Building Bazley's bound for ¹Σg⁺, ³Σu⁺ and ¹Σu⁺ in BeH₂⁴⁺ (line, R = 0.8 bohr)

Two electrons move in the continuum around fixed nuclei: H(1), Be and H(2) lie on a line in that order, with spacing R, where R = 0.8. In atomic units Ĥ = h₁ + h₂ + 1/r₁₂, with h = −∇²/2 − 1/r_H(1) − 4/r_Be − 1/r_H(2). Energies omit the nuclear repulsion, 2·4/0.8 + 1/1.6 = 10.625. The point group is D∞h, of whose rotations about the z axis only multiples of 45° are used to sort the states. In each of the sectors ¹Σg⁺ (totally symmetric), ³Σu⁺ (transforming like z) and ¹Σu⁺, the levels are E₀ ≤ E₁ ≤ …, with each multiplet counted once. Which configurations carry the lower bound on E₀?

Bounds are rounded outwards (lower ones down, upper ones up). Gaps and percentages come from the printed numbers.

The states of h below −0.92 are counted by the eigenvalues above 1 of its Birman–Schwinger kernel. Expanding that in 1950 Sturmians, with a bound on the rest, shows that eigenvalue number 31 is at most 0.906, so there are only 30: 6×σg + 4×σu + 4×πu + 2×πg + 2×δg + δu + φu. Gaussian orbitals |i⟩ approximate those, and 3×σg + 2×πu + 2×σu + πg + δg more, marked °, allow for correlation. Bounds on their residuals prove h ≥ Σ eᵢ|i⟩⟨i| − 0.92(1 − P), where P projects on all 43. These are the main ones used below, with their radius about the centre of charge, their mean inverse distance from each kind of centre (which shows where they sit) and their e:

orbital | √⟨r²⟩ | ⟨1/r_H(1)⟩ | ⟨1/r_Be⟩ | e
1σg | 0.429 | 1.26 | 4.01 | −10.500
1σu | 1.01 | 1.41 | 1.27 | −4.492
2σg | 1.30 | 1.00 | 1.32 | −3.710
1πu | 1.11 | 0.89 | 1.20 | −3.686
3σg | 1.7 | 0.83 | 0.72 | −2.207
1πg | 1.9 | 0.66 | 0.65 | −2.004
2σu | 2.4 | 0.60 | 0.60 | −1.942
4σg | 2.7 | 0.48 | 0.60 | −1.741
3σu | 3.0 | 0.41 | 0.40 | −1.162
4σu | 4.2 | 0.34 | 0.35 | −1.094
6σg | 4.7 | 0.29 | 0.35 | −1.012
7σg° | 2.3 | 1.48 | 0.90 | −0.262
8σg° | 2.1 | 0.86 | 1.26 | −0.099
5σu° | 2.0 | 1.25 | 1.26 | −0.067
3πg° | 1.8 | 1.03 | 1.22 | −0.062
6σu° | 0.98 | 1.84 | 1.89 | 1.282
9σg° | 0.73 | 1.30 | 6.03 | 7.000

Without repulsion a configuration has its bare energy, the sum of its e. A state with an electron outside P is only known to lie above −10.500 − 0.92 = −11.420, a ceiling on every bound from these orbitals. Bazley's projection restores part of the repulsion: by Cauchy–Schwarz, 1/r₁₂ is at least the operator that is (Q r₁₂ Q)⁻¹ on a set Q of configurations and 0 elsewhere, so that replacement lowers every level. A bound is set either by an eigenvalue of the matrix inside Q or by something left outside. Q starts from the lowest configuration. Each later step adds the lowest one outside if that holds the bound down, and otherwise the one that gains most at that step. The first few give a certificate: with their bare energies D on a diagonal and a rounded matrix M ≥ Q r₁₂ Q, completing squares in D + M⁻¹ − x leaves as many negative ones as there are eigenvalues below x. That is done with the exact M⁻¹ and shown rounded, without terms under 0.0005, and rounding M and x can leave it a little below the table's row for the same configurations. The conclusions use each table's last row, and not these short certificates.

¹Σg⁺ has 9·10/2 (σg⊗σg) + 6·7/2 (σu⊗σu) + 6·7/2 (πu⊗πu) + 3·4/2 (πg⊗πg) + 3·4/2 (δg⊗δg) + 1·2/2 (δu⊗δu) + 1·2/2 (φu⊗φu) = 101 configurations. From above, 128 correlated Gaussians give −18.6364, which leaves 2.3636 to recover from bare (1σg)².

added to Q | its bare energy | bound set by | E₀ ≥ | recovered
(1σg)² | −10.500 − 10.500 = −21.000 | Q's matrix | −19.159 | 77.9%
1σg 2σg | −10.500 − 3.710 = −14.210 | Q's matrix | −19.082 | 81.1%
1σg 9σg° | −10.500 + 7.000 = −3.500 | Q's matrix | −19.045 | 82.7%
1σg 4σg | −10.500 − 1.741 = −12.241 | Q's matrix | −19.023 | 83.6%
1σg 8σg° | −10.500 − 0.099 = −10.599 | Q's matrix | −18.990 | 85.0%
1σg 6σg | −10.500 − 1.012 = −11.512 | Q's matrix | −18.963 | 86.2%
1σg 7σg° | −10.500 − 0.262 = −10.762 | Q's matrix | −18.942 | 87.1%
all 101 |  | Q's matrix | −18.795 | 93.3%

For the first three, with x = −19.05:

rows of M | rows of M⁻¹, to four decimals | diagonal of D + M⁻¹ − x
0.544  −0.178  −0.070 | 1.9709  0.3026  0.2617 | 0.0209
−0.178  1.252  −0.107 | 0.3026  0.8566  0.1733 | 5.6966
−0.070  −0.107  0.651 | 0.2617  0.1733  1.5927 | 17.1427

The quadratic form is about 17.143(v₃ + 0.015v₁ + 0.010v₂)² + 5.695(v₂ + 0.053v₁)² + 0.0011v₁². Outside Q nothing is below 1σg 3σg at −12.707, so E₀ ≥ −19.05, against the table's −19.045.

³Σu⁺ has 9·6 (σg⊗σu) + 6·3 (πu⊗πg) + 3·1 (δg⊗δu) = 75 configurations. From above, 128 correlated Gaussians give −13.9314, which leaves 1.0606 to recover from bare 1σg 1σu.

added to Q | its bare energy | bound set by | E₀ ≥ | recovered
1σg 1σu | −10.500 − 4.492 = −14.992 | Q's matrix | −14.059 | 88.0%
1σg 2σu | −10.500 − 1.942 = −12.442 | Q's matrix | −14.038 | 89.9%
1σu 2σg | −4.492 − 3.710 = −8.202 | Q's matrix | −14.023 | 91.4%
1σg 5σu° | −10.500 − 0.067 = −10.567 | Q's matrix | −14.011 | 92.5%
1σg 4σu | −10.500 − 1.094 = −11.594 | Q's matrix | −13.998 | 93.7%
1σg 6σu° | −10.500 + 1.282 = −9.218 | Q's matrix | −13.993 | 94.2%
2σg 5σu° | −3.710 − 0.067 = −3.777 | Q's matrix | −13.990 | 94.5%
all 75 |  | Q's matrix | −13.946 | 98.6%

For the first three, with x = −14.024:

rows of M | rows of M⁻¹, to four decimals | diagonal of D + M⁻¹ − x
1.072  −0.256  −0.187 | 0.9765  0.1096  0.1000 | 0.0085
−0.256  2.245  0.039 | 0.1096  0.4579  0.0015 | 2.0399
−0.187  0.039  1.783 | 0.1000  0.0015  0.5713 | 6.3933

The quadratic form is about 6.393(v₃ + 0.016v₁)² + 2.040(v₂ + 0.054v₁)² + 0.0010v₁². Outside Q nothing is below 1σg 3σu at −11.662, so E₀ ≥ −14.024, against the table's −14.023.

¹Σu⁺ has 9·6 (σg⊗σu) + 6·3 (πu⊗πg) + 3·1 (δg⊗δu) = 75 configurations. From above, 256 correlated Gaussians give −13.7433, which leaves 1.2487 to recover from bare 1σg 1σu.

added to Q | its bare energy | bound set by | E₀ ≥ | recovered
1σg 1σu | −10.500 − 4.492 = −14.992 | Q's matrix | −13.949 | 83.5%
1σg 2σu | −10.500 − 1.942 = −12.442 | Q's matrix | −13.915 | 86.2%
1σg 5σu° | −10.500 − 0.067 = −10.567 | Q's matrix | −13.886 | 88.6%
1σg 4σu | −10.500 − 1.094 = −11.594 | Q's matrix | −13.859 | 90.7%
1σg 6σu° | −10.500 + 1.282 = −9.218 | Q's matrix | −13.834 | 92.7%
1πu 3πg° | −3.686 − 0.062 = −3.748 | Q's matrix | −13.830 | 93.1%
1πu 1πg | −3.686 − 2.004 = −5.690 | Q's matrix | −13.826 | 93.4%
all 75 |  | Q's matrix | −13.789 | 96.3%

For the first three, with x = −13.888:

rows of M | rows of M⁻¹, to four decimals | diagonal of D + M⁻¹ − x
0.959  −0.295  −0.175 | 1.1266  0.1749  0.1647 | 0.0226
−0.295  2.230  −0.350 | 0.1749  0.4918  0.1292 | 1.9378
−0.175  −0.350  1.569 | 0.1647  0.1292  0.6845 | 4.0055

The quadratic form is about 4.006(v₃ + 0.041v₁ + 0.032v₂)² + 1.934(v₂ + 0.088v₁)² + 0.0010v₁². Outside Q nothing is below 1σg 3σu at −11.662, so E₀ ≥ −13.888, against the table's −13.886.

Taking out of the full Q every configuration with an orbital of one symmetry lowers the bounds by:

orbitals | ¹Σg⁺ | ³Σu⁺ | ¹Σu⁺
σg | 2.205 (to bare (1σg)²) | 1.046 (to bare 1σg 1σu) | 1.203 (to bare 1σg 1σu)
σu | 0.034 | 1.046 (to bare 1σg 1σu) | 1.203 (to bare 1σg 1σu)
πu | 0.068 | 0.012 | 0.022
πg | 0.001 | 0.012 | 0.022
δg | 0.001 | under 0.001 | under 0.001
δu | under 0.001 | under 0.001 | under 0.001
φu | under 0.001 | unused | unused

The full bounds took 35 s. In the vector that attains each (uncertified), the slack comes from the projected repulsion and from replacing h by e. Those two parts reach from the unrounded bound up to that vector's own true energy, and so need not add up to the gap to the Gaussians' upper bound. That gap is also given relative to the ionization energy (the ion's ground energy, from a separate trial function, less this level's upper bound: −10.498 + 18.636 = 8.138 for ¹Σg⁺, −10.498 + 13.931 = 3.433 for ³Σu⁺, −10.498 + 13.743 = 3.245 for ¹Σu⁺).

sector | leading weights | true − projected repulsion | ⟨h₁ + h₂⟩ − bare | gap
¹Σg⁺ | (1σg)² 0.989, 1σg 2σg 0.0070, 1σg 4σg 0.00075 | 2.2778 − 2.1144 = 0.1634 | 0.0085 | 0.1586 (1.9%)
³Σu⁺ | 1σg 1σu 0.989, 1σg 2σu 0.0071, 1σg 5σu° 0.0014 | 1.0199 − 1.0091 = 0.0108 | 0.0079 | 0.0146 (0.43%)
¹Σu⁺ | 1σg 1σu 0.976, 1σg 2σu 0.016, 1σg 5σu° 0.0037 | 1.1639 − 1.1262 = 0.0377 | 0.0168 | 0.0457 (1.4%)